Example 1. Bounds on the energy as C–N changes: formaldonitrone, in the valence orbitals of 6-31G

Formaldonitrone (CH₃NO, SMILES C=[NH+][O-]). Its nuclei are fixed at these points, in Å:
C 0.186 −1.111 0
N −0.343 0.062 0
O 0.232 1.166 0
H4 1.257 −1.205 0
H5 −0.441 −1.982 0
H6 −1.382 0.097 0
We keep 18 electrons in 15 localized RHF/6-31G valence orbitals, freeze 6 core electrons and leave out everything beyond the span of the intrinsic atomic orbitals (built on a minimal ANO-RCC basis). They are 9 filled and 6 empty valence. We vary C–N, and find the orbitals anew at each point.

At each point H is the Hamiltonian in those orbitals, defined by its integrals rounded to doubles, and E₀ is its lowest singlet energy, in this finite basis and not the continuum. Energies are in millihartree, measured from −168.72806 hartree. Hartree–Fock means the solution that our iterations reach, which need not be the lowest. Bounds are proved, rounding errors included, and other numbers are only computed. The bounds are rounded outwards, and the windows between them come from the printed numbers. A solve can stop short of its optimum, usually by under 0.1 millihartree, so two solves of the same program can differ slightly.

A lower bound L comes from a semidefinite program that writes H − L as a sum of squares, plus terms that vanish at this electron number and spin. The P, Q and G conditions supply the squares O†O in which O is a sum of terms a_p a_q (P), of terms a†_p a†_q (Q), or of terms a†_p a_q and a constant (G). The T2′ condition supplies (C + u)†(C + u) + (C + v)(C + v)†, whose three-body parts cancel. Here C is a sum of cubic terms a†_p a_q a_r, and u and v are sums of single annihilators. The T1 condition supplies C†C + CC† with C a sum of terms a_p a_q a_r. For a singlet, T1 and T2′ each split by the spin of C, into a doublet and a quartet part. The quartet part of T2′ has no u or v, so it is plain T2. The dual program minimizes the energy over one- and two-electron density matrices that give the vanishing terms a zero mean and no allowed square a negative one. No real state need have these relaxed density matrices. A square's mean is a quadratic form in its coefficients, so each condition says that this form's matrix has no negative eigenvalue. To write it, we normal-order the terms with respect to Hartree–Fock, and count distinct products of spin-orbital operators as orthonormal.

In the tables of lower bounds, each row adds its own conditions to P, Q and G. T2′ there means its doublet part. Some rows restrict the index triples pqr of C, but not u and v. Occupied means filled in Hartree–Fock. Before the bound comes the lowest eigenvalue of the added matrix at the relaxed density matrices of P, Q and G (in the last row, of T1 and the T2 quartet at those of T2′), in thousandths. A negative eigenvalue is a violation, and any above −0.05 is shown as 0. The charge is the net charge of N, O and H6, from intrinsic atomic orbitals (built on a minimal ANO-RCC basis), with each outer orbital counted on its own atom.

Upper bounds come from selected-CI trial states of up to about a million determinants. For each state we try two or more choices of orbitals and starting point, suggested by a rough solve with the whole T2′ doublet, and keep the most promising. The number in brackets after each upper bound is the state's second-order perturbation correction, which estimates how far the bound is from the truth, unless the search has missed a lower state. Where a second-order correction has too many terms to sum, we estimate it from a random sample of them. After the rough solve, each solve starts near the trial state's density matrices or from an earlier solution, so a relaxed value that hardly affects the lower bound can stay too close to the trial state's.

To gauge the correlation, we look at some of the strongest pair excitations, which move both electrons of a filled orbital i to an empty one a. Each couples to Hartree–Fock by K = (ia|ia) and lies Δ above it, so mixing in that one alone changes the energy by Δ/2 − √(Δ²/4 + K²). We also test some standard approximations, for the same H, against the bounds, and round them towards the bounds. The Hartree–Fock and coupled-cluster equations have several solutions, and we give the ones that our iterations reach. Our Hartree–Fock solution need not be the lowest, and the approximations' errors depend on it. A leading U means that the method starts from unrestricted Hartree–Fock. Such a method mixes spins, so it may describe a lower state of another spin. We seek an unrestricted Hartree–Fock solution from ten random starts, go on with the most promising, and give it wherever it converges to more than 0.1 below the restricted one. We discard a search that doesn't converge, even if it has already gone far lower.

At 1.29 Å.
Hartree–Fock gives 0.0, and unrestricted −4.5 with ⟨S²⟩ = 0.33.
Pair excitations: πz(C–N) → πz*(C–N–O) has K = 143 and Δ = 773, which give −25.6; σ(N–O) → σ*(N–O) has K = 204 and Δ = 2584, which give −16.0.
Approximations: MP2 −163.9, CCSD −194.4, CCSD(T) −200.1, UMP2 −147.1, UCCSD −194.0, UCCSD(T) −198.9.
The trial state has the natural occupations …, 1.96, 1.89, 0.13, 0.04, … and the charge −0.06, and gives E₀ ≤ −201.2 (−0.01).
conditions | T2′ triples | lowest eigenvalue | E₀ ≥ | window | relaxed charge
P, Q and G alone | 0 | – | −255.5 | 54.3 | −0.04
T2′ with at least two indices occupied | 2187 | −21.1 | −217.7 | 16.5 | −0.05
T2′ with p occupied | 2025 | −21.5 | −217.1 | 15.9 | −0.05
T2′ with at least one index occupied | 3159 | −26.1 | −204.3 | 3.1 | −0.05
T2′ in full | 3375 | −29.2 | −203.1 | 1.9 | −0.05
T2′, T1 and the T2 quartet | – | 0 | −203.1 | 1.9 | −0.05
Too high: MP2 by at least 37.3, CCSD by at least 6.8, CCSD(T) by at least 1.1, UMP2 by at least 54.1, UCCSD by at least 7.2 and UCCSD(T) by at least 2.3.

At 1.45 Å, where the nuclei that differ from the full geometry above are at N −0.411 0.21 0; O 0.164 1.314 0; H6 −1.449 0.245 0.
Hartree–Fock gives 29.8, and unrestricted 5.5 with ⟨S²⟩ = 0.67.
Pair excitations: πz(C–N) → πz*(C–N–O) has K = 140 and Δ = 632, which give −29.6; σ(N–O) → σ*(N–O) has K = 204 and Δ = 2569, which give −16.1.
Approximations: MP2 −155.3, CCSD −183.5, CCSD(T) −191.5, UMP2 −129.5, UCCSD −183.2, UCCSD(T) −189.0.
The trial state has the natural occupations …, 1.96, 1.85, 0.18, 0.04, … and the charge −0.03, and gives E₀ ≤ −193.1 (−0.01).
conditions | T2′ triples | lowest eigenvalue | E₀ ≥ | window | relaxed charge
P, Q and G alone | 0 | – | −250.5 | 57.4 | −0.01
T2′ with at least two indices occupied | 2187 | −25.2 | −213.0 | 19.9 | −0.02
T2′ with p occupied | 2025 | −23.8 | −211.6 | 18.5 | −0.02
T2′ with at least one index occupied | 3159 | −29.6 | −196.9 | 3.8 | −0.03
T2′ in full | 3375 | −34.5 | −195.5 | 2.4 | −0.03
T2′, T1 and the T2 quartet | – | 0 | −195.5 | 2.4 | −0.03
Too high: MP2 by at least 37.8, CCSD by at least 9.6, CCSD(T) by at least 1.6, UMP2 by at least 63.6, UCCSD by at least 9.9 and UCCSD(T) by at least 4.1.

At 1.70 Å, where the nuclei that differ from the full geometry above are at N −0.513 0.438 0; O 0.062 1.542 0; H6 −1.551 0.473 0.
Hartree–Fock gives 115.1, and unrestricted 57.4 with ⟨S²⟩ = 0.90.
Pair excitations: πz(C–N) → πz*(C–N–O) has K = 137 and Δ = 465, which give −37.4; πz(N–O) → πz*(C–N–O) has K = 136 and Δ = 757, which give −23.7.
Approximations: MP2 −98.2, CCSD −123.4, CCSD(T) −136.8, UMP2 −74.1, UCCSD −125.7, UCCSD(T) −132.9.
The trial state has the natural occupations …, 1.93, 1.76, 0.27, 0.08, … and the charge −0.01, and gives E₀ ≤ −139.6 (−0.01).
conditions | T2′ triples | lowest eigenvalue | E₀ ≥ | window | relaxed charge
P, Q and G alone | 0 | – | −201.4 | 61.8 | 0.01
T2′ with at least two indices occupied | 2187 | −28.5 | −165.4 | 25.8 | 0.01
T2′ with p occupied | 2025 | −27.4 | −162.9 | 23.3 | 0.01
T2′ with at least one index occupied | 3159 | −34.5 | −144.7 | 5.1 | 0.00
T2′ in full | 3375 | −38.0 | −143.0 | 3.4 | −0.01
T2′, T1 and the T2 quartet | – | 0 | −143.0 | 3.4 | −0.01
Too high: MP2 by at least 41.4, CCSD by at least 16.2, CCSD(T) by at least 2.8, UMP2 by at least 65.5, UCCSD by at least 13.9 and UCCSD(T) by at least 6.7.

At 2.00 Å, where the nuclei that differ from the full geometry above are at N −0.636 0.713 0; O −0.061 1.816 0; H6 −1.674 0.747 0.
Hartree–Fock gives 201.7, and unrestricted 115.2 with ⟨S²⟩ = 1.37.
Pair excitations: πz(N–O) → πz*(C–N–O) has K = 173 and Δ = 682, which give −41.4; σ(N–O) → σ*(N–O) has K = 208 and Δ = 2551, which give −16.8.
Approximations: MP2 13.9, CCSD −43.6, CCSD(T) −69.8, UMP2 −5.2, UCCSD −57.6, UCCSD(T) −64.5.
The trial state has the natural occupations …, 1.85, 1.62, 0.42, 0.17, … and the charge 0.01, and gives E₀ ≤ −75.5 (−0.03).
conditions | T2′ triples | lowest eigenvalue | E₀ ≥ | window | relaxed charge
P, Q and G alone | 0 | – | −142.5 | 67.0 | 0.04
T2′ with at least two indices occupied | 2187 | −29.4 | −107.9 | 32.4 | 0.03
T2′ with p occupied | 2025 | −33.3 | −104.9 | 29.4 | 0.03
T2′ with at least one index occupied | 3159 | −50.7 | −83.1 | 7.6 | 0.02
T2′ in full | 3375 | −55.2 | −80.7 | 5.2 | 0.02
T2′, T1 and the T2 quartet | – | 0 | −80.7 | 5.2 | 0.02
Too high: MP2 by at least 89.4, CCSD by at least 31.9, CCSD(T) by at least 5.7, UMP2 by at least 70.3, UCCSD by at least 17.9 and UCCSD(T) by at least 11.0.

At 2.35 Å, where the nuclei that differ from the full geometry above are at N −0.78 1.031 0; O −0.205 2.135 0; H6 −1.818 1.066 0.
Hartree–Fock gives 246.2, and unrestricted 164.5 with ⟨S²⟩ = 1.49.
Pair excitations: πz(N–O) → πz*(N–O) has K = 193 and Δ = 657, which give −52.5; σ(N–O) → σ*(N–O) has K = 207 and Δ = 2564, which give −16.6.
Approximations: MP2 87.5, CCSD 14.8, CCSD(T) −27.5, UMP2 53.7, UCCSD −33.4, UCCSD(T) −39.4.
The trial state has the natural occupations …, 1.61, 1.33, 0.71, 0.43, … and the charge 0.02, and gives E₀ ≤ −34.8 (−0.03).
conditions | T2′ triples | lowest eigenvalue | E₀ ≥ | window | relaxed charge
P, Q and G alone | 0 | – | −100.3 | 65.5 | 0.04
T2′ with at least two indices occupied | 2187 | −48.5 | −67.0 | 32.2 | 0.04
T2′ with p occupied | 2025 | −48.2 | −66.8 | 32.0 | 0.04
T2′ with at least one index occupied | 3159 | −58.3 | −44.2 | 9.4 | 0.04
T2′ in full | 3375 | −64.9 | −40.3 | 5.5 | 0.03
T2′, T1 and the T2 quartet | – | −0.4 | −40.3 | 5.5 | 0.03
Too high: MP2 by at least 122.3, CCSD by at least 49.6, CCSD(T) by at least 7.3, UMP2 by at least 88.5 and UCCSD by at least 1.4. Between the bounds or within 0.1 of them: UCCSD(T).

At 2.80 Å, where the nuclei that differ from the full geometry above are at N −0.966 1.442 0; O −0.391 2.545 0; H6 −2.004 1.476 0.
Hartree–Fock gives 264.9, and unrestricted 149.8 with ⟨S²⟩ = 1.37.
Pair excitations: πz(N–O) → πz*(N–O) has K = 195 and Δ = 661, which give −53.2; pz(C) → p(C) has K = 32 and Δ = 43, which give −17.1.
Approximations: MP2 114.4, CCSD 99.4, CCSD(T) 94.6, UMP2 45.7, UCCSD −50.0, UCCSD(T) −55.0.
The trial state has the natural occupations …, 1.31, 1.11, 0.92, 0.73, … and the charge 0.01, and gives E₀ ≤ −22.1 (−0.01).
conditions | T2′ triples | lowest eigenvalue | E₀ ≥ | window | relaxed charge
P, Q and G alone | 0 | – | −79.8 | 57.7 | 0.04
T2′ with at least two indices occupied | 2187 | −55.6 | −49.9 | 27.8 | 0.02
T2′ with p occupied | 2025 | −51.0 | −50.7 | 28.6 | 0.02
T2′ with at least one index occupied | 3159 | −66.3 | −30.0 | 7.9 | 0.03
T2′ in full | 3375 | −69.5 | −26.5 | 4.4 | 0.02
T2′, T1 and the T2 quartet | – | −1.1 | −26.4 | 4.3 | 0.02
Too low: UCCSD by at least 23.6 and UCCSD(T) by at least 28.6. Too high: MP2 by at least 136.5, CCSD by at least 121.5, CCSD(T) by at least 116.7 and UMP2 by at least 67.8.

The best bounds put the energy relative to 1.29 Å in these intervals.
point | at least | at most
1.45 Å | 5.7 | 10.0
1.70 Å | 58.2 | 63.5
2.00 Å | 120.5 | 127.6
2.35 Å | 160.9 | 168.3
2.80 Å | 174.8 | 181.0
They prove that 1.29 Å is the lowest of these points.

Example 2. Bounds on the energy as C–O changes: the cation CH₂NO⁺ (SMILES [CH+]1NO1), in the valence orbitals of 6-31G

The definitions and methods carry over from above, with every symbol now referring to this example.

The cation CH₂NO⁺ (SMILES [CH+]1NO1). Its nuclei are fixed at these points, in Å:
C −0.04 0.616 −0.284
N 0.106 −0.009 0.821
O −0.003 −0.604 −0.609
H4 −0.025 1.593 −0.758
H5 −0.448 −0.399 1.587
We keep 16 electrons in 14 localized RHF/6-31G valence orbitals, freeze 6 core electrons and leave out everything beyond the span of the intrinsic atomic orbitals (built on a minimal ANO-RCC basis). They are 8 filled and 6 empty valence. We vary C–O, and find the orbitals anew at each point.

Energies are in millihartree, measured from −167.75409 hartree.

In the tables of lower bounds, each row adds its own conditions to P, Q and G. Before the bound comes the lowest eigenvalue of the added matrix at the relaxed density matrices of P, Q and G, in thousandths. The charge is the net charge of N, O, H4 and H5, from intrinsic atomic orbitals (built on a minimal ANO-RCC basis), with each outer orbital counted on its own atom.

Our Hartree–Fock solution need not be the lowest, and the approximations' errors depend on it.

At 1.26 Å.
Hartree–Fock gives 0.0, and unrestricted −1.5 with ⟨S²⟩ = 0.19.
Pair excitations: σ(N–O) → σ*(N–O) has K = 204 and Δ = 1157, which give −34.9; σ(C–O) → σ*(C–O) has K = 179 and Δ = 2506, which give −12.7.
Approximations: MP2 −184.9, CCSD −211.3, CCSD(T) −220.2, UMP2 −168.2, UCCSD −211.5, UCCSD(T) −219.8.
The trial state has the natural occupations …, 1.94, 1.89, 0.11, 0.09, … and the charge 0.58, and gives E₀ ≤ −222.0 (−0.02).
conditions | T2′ triples | lowest eigenvalue | E₀ ≥ | window | relaxed charge
P, Q and G alone | 0 | – | −283.5 | 61.5 | 0.61
T1 | – | −14.6 | −256.4 | 34.4 | 0.60
T2 quartet | – | −13.3 | −256.2 | 34.2 | 0.60
T2′ with q and r occupied | 896 | −18.3 | −262.5 | 40.5 | 0.61
T2′ with q or r occupied | 2240 | −32.6 | −233.4 | 11.4 | 0.59
T2′ in full | 2744 | −40.2 | −225.3 | 3.3 | 0.59
Too high: MP2 by at least 37.1, CCSD by at least 10.7, CCSD(T) by at least 1.8, UMP2 by at least 53.8, UCCSD by at least 10.5 and UCCSD(T) by at least 2.2.

At 1.50 Å, where the nuclei that differ from the full geometry above are at C 0.708 0.771 0.085; O 0.733 −0.663 −0.351; H4 1.103 1.708 −0.279.
Hartree–Fock gives −1.5.
Pair excitations: π(C–N) → π*(C–N) has K = 144 and Δ = 816, which give −24.7; σ(N–O) → σ*(N–O) has K = 196 and Δ = 1533, which give −24.7.
Approximations: MP2 −185.3, CCSD −216.0, CCSD(T) −221.0.
The trial state has the natural occupations …, 1.92, 1.92, 0.09, 0.08, … and the charge 0.63, and gives E₀ ≤ −223.0 (0.00).
conditions | T2′ triples | lowest eigenvalue | E₀ ≥ | window | relaxed charge
P, Q and G alone | 0 | – | −281.5 | 58.5 | 0.65
T1 | – | −14.9 | −254.9 | 31.9 | 0.64
T2 quartet | – | −13.8 | −254.8 | 31.8 | 0.64
T2′ with q and r occupied | 896 | −21.1 | −262.7 | 39.7 | 0.65
T2′ with q or r occupied | 2240 | −31.6 | −233.4 | 10.4 | 0.63
T2′ in full | 2744 | −39.3 | −225.9 | 2.9 | 0.63
Too high: MP2 by at least 37.7, CCSD by at least 7.0 and CCSD(T) by at least 2.0.

At 1.70 Å, where the nuclei that differ from the full geometry above are at N −0.135 −0.336 0.488; O 0.045 −1.046 −0.626; H4 0.044 1.444 −0.966; H5 −0.273 −0.654 1.46.
Hartree–Fock gives 36.0, and unrestricted 26.6 with ⟨S²⟩ = 0.58.
Pair excitations: π(C–N) → π*(C–N) has K = 157 and Δ = 782, which give −30.3; p(C) − p(O) → σ*(C–O) has K = 154 and Δ = 874, which give −26.3.
Approximations: MP2 −155.3, CCSD −187.6, CCSD(T) −193.3, UMP2 −120.4, UCCSD −186.5, UCCSD(T) −191.9.
The trial state has the natural occupations …, 1.90, 1.89, 0.12, 0.11, … and the charge 0.70, and gives E₀ ≤ −195.8 (0.00).
conditions | T2′ triples | lowest eigenvalue | E₀ ≥ | window | relaxed charge
P, Q and G alone | 0 | – | −256.0 | 60.2 | 0.71
T1 | – | −13.8 | −229.5 | 33.7 | 0.72
T2 quartet | – | −14.1 | −230.0 | 34.2 | 0.72
T2′ with q and r occupied | 896 | −20.2 | −238.2 | 42.4 | 0.71
T2′ with q or r occupied | 2240 | −28.6 | −207.3 | 11.5 | 0.70
T2′ in full | 2744 | −36.3 | −199.1 | 3.3 | 0.70
Too high: MP2 by at least 40.5, CCSD by at least 8.2, CCSD(T) by at least 2.5, UMP2 by at least 75.4, UCCSD by at least 9.3 and UCCSD(T) by at least 3.9.

At 1.90 Å, where the nuclei that differ from the full geometry above are at N −0.11 −0.463 0.333; O 0.057 −1.239 −0.684; H4 0.066 1.321 −1.094; H5 −0.25 −0.765 1.317.
Hartree–Fock gives 60.6, and unrestricted 13.8 with ⟨S²⟩ = 1.03.
Pair excitations: π(C–N) → π*(C–N) has K = 162 and Δ = 735, which give −34.1; σ(N–O) → σ*(N–O) has K = 189 and Δ = 2340, which give −15.2.
Approximations: MP2 −146.7, CCSD −174.9, CCSD(T) −190.9, UMP2 −108.9, UCCSD −179.2, UCCSD(T) −186.6.
The trial state has the natural occupations …, 1.89, 1.81, 0.19, 0.13, … and the charge 0.74, and gives E₀ ≤ −191.9 (−0.01).
conditions | T2′ triples | lowest eigenvalue | E₀ ≥ | window | relaxed charge
P, Q and G alone | 0 | – | −257.7 | 65.8 | 0.75
T1 | – | −14.0 | −229.6 | 37.7 | 0.75
T2 quartet | – | −12.8 | −230.9 | 39.0 | 0.76
T2′ with q and r occupied | 896 | −22.1 | −239.1 | 47.2 | 0.75
T2′ with q or r occupied | 2240 | −32.7 | −205.6 | 13.7 | 0.74
T2′ in full | 2744 | −39.6 | −196.0 | 4.1 | 0.74
Too high: MP2 by at least 45.2, CCSD by at least 17.0, CCSD(T) by at least 1.0, UMP2 by at least 83.0, UCCSD by at least 12.7 and UCCSD(T) by at least 5.3.

At 2.10 Å, where the nuclei that differ from the full geometry above are at N −0.093 −0.542 0.229; O 0.058 −1.447 −0.66; H4 0.066 1.323 −1.097; H5 −0.237 −0.787 1.235.
Hartree–Fock gives 66.1, and unrestricted −18.0 with ⟨S²⟩ = 1.01.
Pair excitations: π(C–N) → p(C) − p(N) + p(O) has K = 148 and Δ = 730, which give −28.9; σ(N–O) → σ*(N–O) has K = 193 and Δ = 2413, which give −15.3.
Approximations: MP2 −124.4, CCSD −161.0, CCSD(T) −193.5, UMP2 −138.3, UCCSD −175.9, UCCSD(T) −182.3.
The trial state has the natural occupations …, 1.88, 1.73, 0.28, 0.15, … and the charge 0.76, and gives E₀ ≤ −189.7 (−0.01).
conditions | T2′ triples | lowest eigenvalue | E₀ ≥ | window | relaxed charge
P, Q and G alone | 0 | – | −263.4 | 73.7 | 0.77
T1 | – | −18.8 | −232.7 | 43.0 | 0.76
T2 quartet | – | −20.4 | −234.3 | 44.6 | 0.77
T2′ with q and r occupied | 896 | −28.0 | −245.2 | 55.5 | 0.75
T2′ with q or r occupied | 2240 | −47.5 | −206.1 | 16.4 | 0.75
T2′ in full | 2744 | −55.2 | −194.8 | 5.1 | 0.76
Too high: MP2 by at least 65.3, CCSD by at least 28.7, UMP2 by at least 51.4, UCCSD by at least 13.8 and UCCSD(T) by at least 7.4. Between the bounds or within 0.1 of them: CCSD(T).

The best bounds put the energy relative to 1.26 Å in these intervals.
point | at least | at most
1.50 Å | −3.9 | 2.3
1.70 Å | 22.9 | 29.5
1.90 Å | 26.0 | 33.4
2.10 Å | 27.2 | 35.6
They prove that the lowest of these points is 1.26 Å or 1.50 Å, but don't decide which.

Example 3. Bounds on the energy as C–O changes: methoxyamine, in STO-3G

The definitions and methods carry over from above, with every symbol now referring to this example.

Methoxyamine (CH₅NO, SMILES CON). Its nuclei are fixed at these points, in Å:
C 0.204 −1.177 0
O −0.563 0.006 0
N 0.293 1.154 0
H4 −0.522 −1.987 0
H5 0.834 −1.238 −0.892
H6 0.834 −1.238 0.892
H7 0.038 1.696 −0.824
H8 0.038 1.696 0.824
We keep 20 electrons in 17 localized RHF/STO-3G orbitals, and freeze 6 core electrons. They are 10 filled and 7 empty valence. We vary C–O, and find the orbitals anew at each point.

Energies are in millihartree, measured from −167.84393 hartree.

In the tables of lower bounds, each row adds its own conditions to P, Q and G. Before the bound comes the lowest eigenvalue of the added matrix at the relaxed density matrices of P, Q and G (in the last row, of T1 and the T2 quartet at those of T2′), in thousandths.

Our Hartree–Fock solution need not be the lowest, and the approximations' errors depend on it.

At 1.41 Å.
Hartree–Fock gives 0.0.
Pair excitations: σ(O–N) → σ*(O–N) has K = 202 and Δ = 1716, which give −23.5; σ(C–O) → σ*(C–O) has K = 179 and Δ = 2014, which give −15.8.
Approximations: MP2 −132.9, CCSD −178.4, CCSD(T) −179.8.
The trial state has the natural occupations …, 1.97, 1.95, 0.05, 0.03, …, and gives E₀ ≤ −180.2 (−0.04).
conditions | T2′ triples | lowest eigenvalue | E₀ ≥ | window
P, Q and G alone | 0 | – | −229.4 | 49.2
T2 quartet | – | −10.4 | −203.0 | 22.8
T2′ with p empty and q and r occupied, or the reverse | 1190 | −15.2 | −202.1 | 21.9
T2′ with at least one index occupied | 4570 | −27.3 | −182.2 | 2.0
T2′ in full | 4913 | −27.9 | −181.5 | 1.3
T2′, T1 and the T2 quartet | – | 0 | −181.5 | 1.3
Too high: MP2 by at least 47.3, CCSD by at least 1.8 and CCSD(T) by at least 0.4.

At 1.65 Å, where the nuclei that differ from the full geometry above are at O −0.694 0.208 0; N 0.162 1.356 0; H7 −0.094 1.898 −0.824; H8 −0.094 1.898 0.824.
Hartree–Fock gives 27.5.
Pair excitations: σ(C–O) → σ*(C–O) has K = 200 and Δ = 1274, which give −30.7; σ(O–N) → σ*(O–N) has K = 203 and Δ = 1716, which give −23.7.
Approximations: MP2 −118.0, CCSD −169.1, CCSD(T) −170.7.
The trial state has the natural occupations …, 1.95, 1.93, 0.08, 0.05, …, and gives E₀ ≤ −171.3 (−0.04).
conditions | T2′ triples | lowest eigenvalue | E₀ ≥ | window
P, Q and G alone | 0 | – | −221.2 | 49.9
T2 quartet | – | −11.2 | −194.3 | 23.0
T2′ with p empty and q and r occupied, or the reverse | 1190 | −16.9 | −195.4 | 24.1
T2′ with at least one index occupied | 4570 | −30.2 | −173.6 | 2.3
T2′ in full | 4913 | −30.7 | −172.8 | 1.5
T2′, T1 and the T2 quartet | – | 0 | −172.8 | 1.5
Too high: MP2 by at least 53.3, CCSD by at least 2.2 and CCSD(T) by at least 0.6.

At 2.00 Å, where the nuclei that differ from the full geometry above are at O −0.884 0.502 0; N −0.028 1.65 0; H7 −0.284 2.191 −0.824; H8 −0.284 2.191 0.824.
Hartree–Fock gives 129.9, and unrestricted 80.2 with ⟨S²⟩ = 0.74.
Pair excitations: σ(C–O) → σ*(C–O) has K = 226 and Δ = 668, which give −69.3; σ(O–N) → σ*(O–N) has K = 203 and Δ = 1714, which give −23.7.
Approximations: MP2 −46.5, CCSD −112.0, CCSD(T) −115.0, UMP2 −34.9, UCCSD −110.4, UCCSD(T) −113.6.
The trial state has the natural occupations …, 1.95, 1.76, 0.24, 0.05, …, and gives E₀ ≤ −116.1 (−0.04).
conditions | T2′ triples | lowest eigenvalue | E₀ ≥ | window
P, Q and G alone | 0 | – | −169.4 | 53.3
T2 quartet | – | −12.3 | −141.1 | 25.0
T2′ with p empty and q and r occupied, or the reverse | 1190 | −17.8 | −147.5 | 31.4
T2′ with at least one index occupied | 4570 | −31.3 | −119.0 | 2.9
T2′ in full | 4913 | −32.4 | −118.0 | 1.9
T2′, T1 and the T2 quartet | – | 0 | −118.0 | 1.9
Too high: MP2 by at least 69.6, CCSD by at least 4.1, CCSD(T) by at least 1.1, UMP2 by at least 81.2, UCCSD by at least 5.7 and UCCSD(T) by at least 2.5.

At 2.45 Å, where the nuclei that differ from the full geometry above are at O −1.128 0.88 0; N −0.272 2.028 0; H7 −0.528 2.569 −0.824; H8 −0.528 2.569 0.824.
Hartree–Fock gives 248.9, and unrestricted 87.6 with ⟨S²⟩ = 0.97.
Pair excitations: σ(C–O) → σ*(C–O) has K = 250 and Δ = 316, which give −137.7; σ(O–N) → σ*(O–N) has K = 203 and Δ = 1713, which give −23.7.
Approximations: MP2 15.3, CCSD −68.3, CCSD(T) −76.1, UMP2 −19.8, UCCSD −69.2, UCCSD(T) −71.4.
The trial state has the natural occupations …, 1.95, 1.42, 0.59, 0.06, …, and gives E₀ ≤ −76.5 (−0.02).
conditions | T2′ triples | lowest eigenvalue | E₀ ≥ | window
P, Q and G alone | 0 | – | −130.5 | 54.0
T2 quartet | – | −14.0 | −102.5 | 26.0
T2′ with p empty and q and r occupied, or the reverse | 1190 | −13.6 | −115.1 | 38.6
T2′ with at least one index occupied | 4570 | −29.8 | −79.7 | 3.2
T2′ in full | 4913 | −31.4 | −78.5 | 2.0
T2′, T1 and the T2 quartet | – | 0 | −78.5 | 2.0
Too high: MP2 by at least 91.8, CCSD by at least 8.2, CCSD(T) by at least 0.4, UMP2 by at least 56.7, UCCSD by at least 7.3 and UCCSD(T) by at least 5.1.

At 3.00 Å, where the nuclei that differ from the full geometry above are at O −1.428 1.34 0; N −0.572 2.488 0; H7 −0.828 3.03 −0.824; H8 −0.828 3.03 0.824.
Hartree–Fock gives 333.8, and unrestricted 88.7 with ⟨S²⟩ = 1.01.
Pair excitations: σ(C–O) → σ*(C–O) has K = 266 and Δ = 166, which give −195.6; σ(O–N) → σ*(O–N) has K = 203 and Δ = 1715, which give −23.7.
Approximations: MP2 17.9, CCSD −54.7, CCSD(T) −70.5, UMP2 −17.4, UCCSD −63.4, UCCSD(T) −64.4.
The trial state has the natural occupations …, 1.95, 1.14, 0.88, 0.06, …, and gives E₀ ≤ −65.9 (−0.03).
conditions | T2′ triples | lowest eigenvalue | E₀ ≥ | window
P, Q and G alone | 0 | – | −118.1 | 52.2
T2 quartet | – | −16.6 | −91.1 | 25.2
T2′ with p empty and q and r occupied, or the reverse | 1190 | −10.9 | −106.7 | 40.8
T2′ with at least one index occupied | 4570 | −30.5 | −69.1 | 3.2
T2′ in full | 4913 | −32.6 | −67.6 | 1.7
T2′, T1 and the T2 quartet | – | −0.1 | −67.6 | 1.7
Too low: CCSD(T) by at least 2.9. Too high: MP2 by at least 83.8, CCSD by at least 11.2, UMP2 by at least 48.5, UCCSD by at least 2.5 and UCCSD(T) by at least 1.5.

At 3.70 Å, where the nuclei that differ from the full geometry above are at O −1.808 1.928 0; N −0.952 3.076 0; H7 −1.208 3.617 −0.824; H8 −1.208 3.617 0.824.
Hartree–Fock gives 378.3, and unrestricted 89.0 with ⟨S²⟩ = 1.02.
Pair excitations: σ(C–O) → σ*(C–O) has K = 277 and Δ = 121, which give −223.0; σ(O–N) → σ*(O–N) has K = 202 and Δ = 1715, which give −23.5.
Approximations: MP2 −38.3, CCSD −52.0, CCSD(T) −74.9, UMP2 −17.0, UCCSD −62.9, UCCSD(T) −63.9.
The trial state has the natural occupations …, 1.95, 1.03, 0.99, 0.06, …, and gives E₀ ≤ −64.5 (−0.05).
conditions | T2′ triples | lowest eigenvalue | E₀ ≥ | window
P, Q and G alone | 0 | – | −116.1 | 51.6
T2 quartet | – | −18.0 | −89.4 | 24.9
T2′ with p empty and q and r occupied, or the reverse | 1190 | −10.8 | −106.0 | 41.5
T2′ with at least one index occupied | 4570 | −31.3 | −67.7 | 3.2
T2′ in full | 4913 | −33.2 | −66.2 | 1.7
T2′, T1 and the T2 quartet | – | −0.3 | −66.2 | 1.7
Too low: CCSD(T) by at least 8.7. Too high: MP2 by at least 26.2, CCSD by at least 12.5, UMP2 by at least 47.5, UCCSD by at least 1.6 and UCCSD(T) by at least 0.6.

The best bounds put the energy relative to 1.41 Å in these intervals.
point | at least | at most
1.65 Å | 7.4 | 10.2
2.00 Å | 62.2 | 65.4
2.45 Å | 101.7 | 105.0
3.00 Å | 112.6 | 115.6
3.70 Å | 114.0 | 117.0
They prove that 1.41 Å is the lowest of these points.